Single positivity conditions for spinless fermions on a graph of six sites and eight bonds

The c are fermion operators, and n = c†c. There are N particles. Enclose the lowest eigenvalue E₀ of
  (a) H = 4n₁n₂ + 4n₂n₃ + 4n₂n₄ + 4n₂n₅ + 4n₂n₆ + 3n₄n₅ + 4n₄n₆ + 3n₅n₆ − (c†₁c₂ + c†₂c₃ + c†₂c₄ + c†₂c₅ + c†₂c₆ − c†₄c₅ − c†₄c₆ − c†₅c₆ + h.c.); N = 3
  (b) H = 4n₁n₂ + 4n₂n₃ + 4n₂n₄ + 4n₂n₅ + 4n₂n₆ + 4n₄n₅ + 4n₄n₆ + 4n₅n₆ − (c†₁c₂ + c†₂c₃ − c†₂c₄ − c†₂c₅ − c†₂c₆ + c†₄c₅ + c†₄c₆ + c†₅c₆ + h.c.); N = 3

Bounds are rounded outwards (lower ones down, upper ones up). Percentages come from the rounded numbers as printed.

(a) H is unchanged by complex conjugation and the site permutations (1 3) and (4 6). Average the ground state over the group that these generate, and write ≃ between operators that then have equal means. Then H ≃ −4c†₁c₂ − 4c†₂c₄ − 2c†₂c₅ + 4c†₄c₅ + 2c†₄c₆ + 8n₁n₂ + 8n₂n₄ + 4n₂n₅ + 6n₄n₅ + 4n₄n₆. The aim is to write this as a constant plus positive multiples of operators P with ⟨P⟩ ≥ 0. Below, |A|² is A†A. The standard conditions D, Q and G are A†A for A made of cc, c†c† and c†c, while T1 and T2 are A†A + AA† for ccc and c†cc.

With inequalities on single sites and bonds, the operators are
  P₁ = n₁n₂ (D)
  P₂ = (1 − n₁)(1 − n₂) = 1 − n₁ − n₂ + n₁n₂ (Q)
  P₃ = |n₁(1 − n₂) − c†₁c₂|² = n₁ + n₂ − 2n₁n₂ − (c†₁c₂ + h.c.) ≃ n₁ + n₂ − 2c†₁c₂ − 2n₁n₂
  P₄ = n₂n₄ (D)
  P₅ = (1 − n₂)(1 − n₄) = 1 − n₂ − n₄ + n₂n₄ (Q)
  P₆ = |n₂(1 − n₄) − c†₂c₄|² = n₂ + n₄ − 2n₂n₄ − (c†₂c₄ + h.c.) ≃ n₂ + n₄ − 2c†₂c₄ − 2n₂n₄
  P₇ = n₂n₅ (D)
  P₈ = |n₂(1 − n₅) − c†₂c₅|² = n₂ + n₅ − 2n₂n₅ − (c†₂c₅ + h.c.) ≃ n₂ + n₅ − 2c†₂c₅ − 2n₂n₅
  P₉ = n₄n₅ (D)
  P₁₀ = (1 − n₄)(1 − n₅) = 1 − n₄ − n₅ + n₄n₅ (Q)
  P₁₁ = |n₄(1 − n₅) + c†₄c₅|² = n₄ + n₅ − 2n₄n₅ + (c†₄c₅ + h.c.) ≃ n₄ + n₅ + 2c†₄c₅ − 2n₄n₅
  P₁₂ = n₄n₆ (D)
  P₁₃ = |n₄(1 − n₆) + c†₄c₆|² = n₄ + n₆ − 2n₄n₆ + (c†₄c₆ + h.c.) ≃ 2n₄ + 2c†₄c₆ − 2n₄n₆
Then H ≃ 10P₁ + 2P₂ + 2P₃ + 9P₄ + 3P₅ + 2P₆ + 6P₇ + P₈ + 7P₉ + 3P₁₀ + 2P₁₁ + 6P₁₂ + P₁₃ − 8, so E₀ ≥ −8.

Allowing triangles and tetrahedra too, the new operators are
  P₁₄ = Σn − 3 ≃ −3 + 2n₁ + n₂ + 2n₄ + n₅ (mean 0)
  P₁₅ = |n₁(1 − n₂) − 2c†₁c₂|² = n₁ + 4n₂ − 5n₁n₂ − (2c†₁c₂ + h.c.) ≃ n₁ + 4n₂ − 4c†₁c₂ − 5n₁n₂
  P₁₆ = |n₁(1 − n₂) − 3c†₁c₂|² = n₁ + 9n₂ − 10n₁n₂ − (3c†₁c₂ + h.c.) ≃ n₁ + 9n₂ − 6c†₁c₂ − 10n₁n₂
  P₁₇ = |c₂ − c₄ − c₅ − c₆|² = n₂ + n₄ + n₅ + n₆ − (c†₂c₄ + c†₂c₅ + c†₂c₆ − c†₄c₅ − c†₄c₆ − c†₅c₆ + h.c.) ≃ n₂ + 2n₄ + n₅ − 4c†₂c₄ − 2c†₂c₅ + 4c†₄c₅ + 2c†₄c₆
  P₁₈ = (n₂ + n₄ + n₅ + n₆ − 1)(n₂ + n₄ + n₅ + n₆ − 2) = 2 − 2n₂ − 2n₄ − 2n₅ − 2n₆ + 2n₂n₄ + 2n₂n₅ + 2n₂n₆ + 2n₄n₅ + 2n₄n₆ + 2n₅n₆ ≃ 2 − 2n₂ − 4n₄ − 2n₅ + 4n₂n₄ + 2n₂n₅ + 4n₄n₅ + 2n₄n₆ (consecutive integers)
Then 14H ≃ 124P₁ + 68P₂ + 28P₄ + 14P₇ + 14P₁₂ + 28P₁₄ + 8P₁₅ + 4P₁₆ + 14P₁₇ + 21P₁₈ − 26, so E₀ ≥ −13/7 ≥ −1.8572.

For an upper bound, fill the orthogonal orbitals (0, 0, 0, −1, 2, −1), (−1, 0, 1, 0, 0, 0) and (4, 1, 4, 0, 0, 0). Then γᵢⱼ = ⟨c†ᵢcⱼ⟩ is the sum of vᵢvⱼ/|v|² over the orbitals v, so γ₁₁ = γ₃₃ = 65/66, γ₂₂ = 1/33, γ₄₄ = γ₆₆ = γ₄₆ = 1/6, γ₅₅ = 2/3, γ₁₂ = γ₂₃ = 4/33, γ₂₄ = γ₂₅ = γ₂₆ = 0, γ₄₅ = γ₅₆ = −1/3. By Wick's theorem, ⟨nᵢnⱼ⟩ = γᵢᵢγⱼⱼ − γᵢⱼ², so ⟨n₁n₂⟩ = ⟨n₂n₃⟩ = 1/66, ⟨n₂n₄⟩ = ⟨n₂n₆⟩ = 1/198, ⟨n₂n₅⟩ = 2/99, ⟨n₄n₅⟩ = ⟨n₄n₆⟩ = ⟨n₅n₆⟩ = 0. This gives −4·(4/33) + 4·(−1/3) + 2·(1/6) = −49/33 from the hopping and 8·(1/66) + 8·(1/198) + 4·(2/99) = 8/33 from the interaction. So ⟨H⟩ = −41/33 ≤ −1.2424.

Hence −1.8572 ≤ E₀ ≤ −1.2424, a gap of 41% of the energy that the trial state gains by hopping (1.485). Numerically (uncertified) E₀ ≈ −1.2601, so the lower bound has 97% of the slack.

(b) H is unchanged by complex conjugation and the site permutations (4 5 6), (1 3) and (4 5). Average the ground state over the group that these generate, and write ≃ between operators that then have equal means. Then H ≃ −4c†₁c₂ + 6c†₂c₄ − 6c†₄c₅ + 8n₁n₂ + 12n₂n₄ + 12n₄n₅.

With inequalities on single sites and bonds, the operators are
  P₁ = n₁n₂ (D)
  P₂ = (1 − n₁)(1 − n₂) = 1 − n₁ − n₂ + n₁n₂ (Q)
  P₃ = |n₁(1 − n₂) − c†₁c₂|² = n₁ + n₂ − 2n₁n₂ − (c†₁c₂ + h.c.) ≃ n₁ + n₂ − 2c†₁c₂ − 2n₁n₂
  P₄ = n₂n₄ (D)
  P₅ = (1 − n₂)(1 − n₄) = 1 − n₂ − n₄ + n₂n₄ (Q)
  P₆ = |n₂(1 − n₄) + c†₂c₄|² = n₂ + n₄ − 2n₂n₄ + (c†₂c₄ + h.c.) ≃ n₂ + n₄ + 2c†₂c₄ − 2n₂n₄
  P₇ = n₄n₅ (D)
  P₈ = (1 − n₄)(1 − n₅) = 1 − n₄ − n₅ + n₄n₅ ≃ 1 − 2n₄ + n₄n₅ (Q)
  P₉ = |n₄(1 − n₅) − c†₄c₅|² = n₄ + n₅ − 2n₄n₅ − (c†₄c₅ + h.c.) ≃ 2n₄ − 2c†₄c₅ − 2n₄n₅
Then H ≃ 10P₁ + 2P₂ + 2P₃ + 15P₄ + 3P₅ + 3P₆ + 15P₇ + 3P₈ + 3P₉ − 8, so E₀ ≥ −8.

Allowing triangles and tetrahedra too, the new operators are
  P₁₀ = Σn − 3 ≃ −3 + 2n₁ + n₂ + 3n₄ (mean 0)
  P₁₁ = |n₁(1 − n₂) − 3c†₁c₂|² = n₁ + 9n₂ − 10n₁n₂ − (3c†₁c₂ + h.c.) ≃ n₁ + 9n₂ − 6c†₁c₂ − 10n₁n₂
  P₁₂ = |2n₂(1 − n₄) + c†₂c₄|² = 4n₂ + n₄ − 5n₂n₄ + (2c†₂c₄ + h.c.) ≃ 4n₂ + n₄ + 4c†₂c₄ − 5n₂n₄
  P₁₃ = |c†₂ − c†₄ − c†₅ − c†₆|² = 4 − n₂ − n₄ − n₅ − n₆ + (c†₂c₄ + c†₂c₅ + c†₂c₆ − c†₄c₅ − c†₄c₆ − c†₅c₆ + h.c.) ≃ 4 − n₂ − 3n₄ + 6c†₂c₄ − 6c†₄c₅
  P₁₄ = (n₂ + n₄ + n₅ + n₆ − 1)(n₂ + n₄ + n₅ + n₆ − 2) = 2 − 2n₂ − 2n₄ − 2n₅ − 2n₆ + 2n₂n₄ + 2n₂n₅ + 2n₂n₆ + 2n₄n₅ + 2n₄n₆ + 2n₅n₆ ≃ 2 − 2n₂ − 6n₄ + 6n₂n₄ + 6n₄n₅ (consecutive integers)
Then 39H ≃ 240P₁ + 332P₂ + 42P₄ + 84P₉ + 153P₁₀ + 26P₁₁ + 42P₁₂ + 11P₁₃ + 106P₁₄ − 129, so E₀ ≥ −43/13 ≥ −3.3077.

For an upper bound, take the state (unnormalized; a ket lists its sites' occupations, and its own creation operators stand in the order of those sites):
  2|111000⟩ + |110100⟩ + |110010⟩ + |110001⟩ + 7|101100⟩ + 7|101010⟩ + 7|101001⟩ + |011100⟩ + |011010⟩ + |011001⟩ on sites 1, 2, 3, 4, 5 and 6, with ⟨c†₁c₂⟩ = ⟨c†₂c₃⟩ = 21/157, ⟨c†₂c₄⟩ = ⟨c†₂c₅⟩ = ⟨c†₂c₆⟩ = −14/157, ⟨c†₄c₅⟩ = ⟨c†₄c₆⟩ = ⟨c†₅c₆⟩ = 51/157, ⟨n₁n₂⟩ = ⟨n₂n₃⟩ = 7/157, ⟨n₂n₄⟩ = ⟨n₂n₅⟩ = ⟨n₂n₆⟩ = 2/157, ⟨n₄n₅⟩ = ⟨n₄n₆⟩ = ⟨n₅n₆⟩ = 0
This gives −4·(21/157) + 6·(−14/157) − 6·(51/157) = −474/157 from the hopping and 8·(7/157) + 12·(2/157) = 80/157 from the interaction. So ⟨H⟩ = −394/157 ≤ −2.5095.

Hence −3.3077 ≤ E₀ ≤ −2.5095, a gap of 26% of the energy that the trial state gains by hopping (3.019). Numerically E₀ ≈ −2.5199, so the lower bound has 99% of the slack.